Weighted clusters for the spin-1 bilinear-biquadratic model on a five-coordinated tetragonal net, J = (1, 0.2, 1), b = 0.5

Spins 1 sit on an infinite five-coordinated tetragonal net. Its 3D cell has eight sites (A1 to A8), and A7(0,0,−1) is A7 shifted by (0,0,−1) cells. Each cell's 20 bonds form three symmetry classes:
class 1, J₁ = 1: A1–A7(0,0,−1), A2–A3(0,1,0), A4–A5(0,0,1), A6–A8(0,−1,−1) (making dimers)
class 2, J₂ = 0.2: A1–A3, A1–A8, A2–A4(1,1,0), A2–A7, A3–A5, A4–A6, A5–A8, A6–A7(−1,−1,0) (making squares)
class 3, J₃ = 1: A1–A2, A1–A2(0,−1,−1), A3–A4, A3–A4(1,0,−1), A5–A6, A5–A6(0,1,0), A7–A8, A7–A8(1,0,0) (making chains)
H = Σ J [Sᵢ·Sⱼ + b (Sᵢ·Sⱼ)²] counts each bond once, with b = 0.5 and ħ = 1. Bound the ground-state energy per site, e.

Bounds are rounded outwards (lower ones down, upper ones up). Unless stated otherwise, gaps and percentages come from the printed numbers.

Let c₁, c₂, c₃ be the means of ⟨S·S⟩ over each class and q₁, q₂, q₃ those of ⟨(S·S)²⟩ over each class. Then e = 0.5 c₁ + 0.2 c₂ + c₃ + 0.25 q₁ + 0.1 q₂ + 0.5 q₃. One bond has S·S = −2, −1, 1 at total spin 0, 1, 2, with levels 0, −0.5, 1.5 in classes 1 and 3; 0, −0.1, 0.3 in class 2. Term by term, e ≥ −(3/2) × 0.5 − 0.1 = −0.8500.

Any state bounds e from above. These repeat a unit along the given cell vectors, perhaps with commuting or disjoint gates on top, so that interval arithmetic can evaluate them on the infinite lattice.
optimized unit | repeated by | e ≤
16 unentangled spins | (1,0,0) (1,0,−2) (0,1,0) | 0.1978
two 8-site clusters | (1,0,0) (1,0,−2) (0,1,0) | 0.0152
two 8-site clusters joined by eight 2-site gates | (1,0,0) (1,0,−2) (0,1,0) | −0.0738

For Anderson's cluster bound, spread one cell's total couplings, 4 for c₁, 1.6 for c₂, 8 for c₃, 2 for q₁, 0.8 for q₂ and 4 for q₃, over the matching terms in a cluster, to make an operator W. Averaged over its symmetry copies, ⟨W⟩ = 8e in the ground state, so e ≥ λ/8 for its lowest eigenvalue λ. The weights can be tuned, and other terms added with weights that cancel over equivalent places, since neither changes that average. These are five of 38 clusters tried with tuned weights, each the best trade-off of bound and simplicity in its size range, except IV, picked as a weaker contrast:
I, A1 with four of its five neighbours: A1, A3, A7(0,0,−1), A2(0,−1,−1), A2
II, A1 with its five neighbours: A1, A3, A8, A7(0,0,−1), A2(0,−1,−1), A2
III, A1 with its five neighbours and two further sites: A1, A3, A8, A7(0,0,−1), A2(0,−1,−1), A2, A5, A8(0,0,−1)
IV, a square with four of its twelve neighbours: A1, A2, A7, A8, A3, A6(1,1,0), A3(0,1,0), A6(0,1,1)
V, a class-1 bond with six of its eight neighbours and two further sites: A1, A7(0,0,−1), A2(0,−1,−1), A8(1,0,−1), A2, A8(0,0,−1), A3, A6(1,1,−1), A4(1,0,−1), A5(1,0,−1)

The table has certified lower bounds on e, with the number of free weights in brackets. The gap is from a row's best bound to the best trial state's energy, relative to 1.2071, that state's depth below the infinite-temperature energy 17/15.
cluster | sites | bonds by class | equal weights | tuned weights | added pair terms | added four-site terms | gap | seconds
I | 5 | 1+1+2 | −0.3002 | −0.3002 (2) | none free | none free | 19% | <0.1
II | 6 | 1+2+2 | −0.2922 | −0.2922 (4) | none free | none free | 18% | <0.1
III | 8 | 1+4+3 | −0.4130 | −0.2898 (10) | −0.2769 (18) | −0.2769 (19) | 17% | 3
IV | 8 | 2+4+2 | −0.6432 | −0.6312 (2) | none free | none free | 46% | 0.5
V | 10 | 1+4+6 | −0.3732 | −0.2794 (6) | −0.2752 (8) | not run | 17% | 31
On V, tuned weights close 31% of the gap from −0.3732 and added pair terms 1.4%. The 6 sites of II beat the 8 of IV by 0.339.

Number the sites of V from 1 to 10. Each row's terms share its weight evenly.
for | terms | equal weight | mean in a ground state of that W | tuned weight
c₁ | 1–2 | 4 | −1.112 | 4
c₂ | 1–7, 2–8 | 0.8 | 0.002 | 1.573
c₂ | 3–9, 4–10 | 0.8 | −1.009 | 0.027
c₃ | 1–3, 2–4 | 8/3 | −0.832 | 3.925
c₃ | 1–5, 2–6 | 8/3 | −0.923 | 3.905
c₃ | 7–9, 8–10 | 8/3 | −1.050 | 0.17
q₁ | 1–2 | 2 | 1.420 | 2
q₂ | 1–7, 2–8 | 0.4 | 1.349 | 0.757
q₂ | 3–9, 4–10 | 0.4 | 1.563 | 0.043
q₃ | 1–3, 2–4 | 4/3 | 1.582 | 1.968
q₃ | 1–5, 2–6 | 4/3 | 1.564 | 1.947
q₃ | 7–9, 8–10 | 4/3 | 1.163 | 0.085
Equal weights let c₃ be −1.050 on 7–9 but −0.832 on the equivalent 1–3. Tuning gives these two terms the weights 0.085 and 2.0, and both means become −1.177 in a mixture of the tuned W's lowest states. For total Sᶻ = 0, 1, 2, 3, 4, W's lowest levels are −2.2351, −2.2351, −2.2328, −2.2249, −2.1705, and no other sector goes below the least of them. With these rounded weights, interval Cholesky factorization proves W ≥ −2.2352, so e ≥ −0.2794.

That optimum still tells apart operators that the lattice makes equivalent. Added terms equalize the sets (a) and (b) in turn.
set | added terms | mean just before its turn | weight
(a) | S·S on 3–7, 4–8 | 0.915 | 0.14
(a) | S·S on 9–10 | −1.002 | −0.14
(b) | (S·S)² on 3–7, 4–8 | 1.101 | 0.15
(b) | (S·S)² on 9–10 | 1.008 | −0.15
The twelve earlier weights are now 4, 1.44, 0.16, 3.74, 3.98, 0.28, 2, 0.69, 0.11, 1.84, 2.04, 0.12. With this rounding, W ≥ −2.2024, so e ≥ −0.2753, a gain of 0.0041. With unrounded weights, the two steps bring 69% and 31% of the gain. The table's −0.2752 comes from a separate certificate, with the weights tuned to seven decimals.

The best lower bound is the table's entry for V with added pair terms, whose certificate isn't printed. So −0.2752 ≤ e ≤ −0.0738, which is 0.2716 to 0.4730 below the unentangled state's 0.1978.
uncertified mean | optimum of cluster V | best trial state | difference × coefficient in e
c₁ | −1.0548 | −1.0756 | −0.0104
c₂ | −0.7213 | −0.1502 | 0.1142
c₃ | −1.0619 | −1.0069 | 0.0550
q₁ | 1.7563 | 1.8342 | 0.0195
q₂ | 1.7299 | 1.4127 | −0.0317
q₃ | 1.6926 | 1.8021 | 0.0548
The last column adds up to 0.2014, which is cluster V's gap.

Retuning cluster III, without added terms, at other values of b gives these bounds, beside some of its uncertified means:
b | e ≥ | q₁ | q₂ | q₃
−0.1 | −2.5452 | 2.42 | 1.86 | 2.41
0.1 | −1.7573 | 2.33 | 1.86 | 2.34
0.3 | −0.9974 | 2.21 | 1.86 | 2.23
0.7 | 0.1504 | 1.36 | 1.46 | 1.10
0.9 | 0.5521 | 1.23 | 1.39 | 1.06
1.3 | 1.2892 | 1.08 | 1.13 | 1.02
Used as a trial state at another b, the original ground state has energy e + (0.5 q₁ + 0.2 q₂ + q₃)(b − 0.5), which can't be below that row's bound. Since e ≤ −0.0738, b = 1.3 gives 0.5 q₁ + 0.2 q₂ + q₃ ≥ (1.2892 + 0.0738)/0.8 ≥ 1.703 and b = −0.1 gives 0.5 q₁ + 0.2 q₂ + q₃ ≤ (−2.5452 + 0.0738)/(−0.6) ≤ 4.119.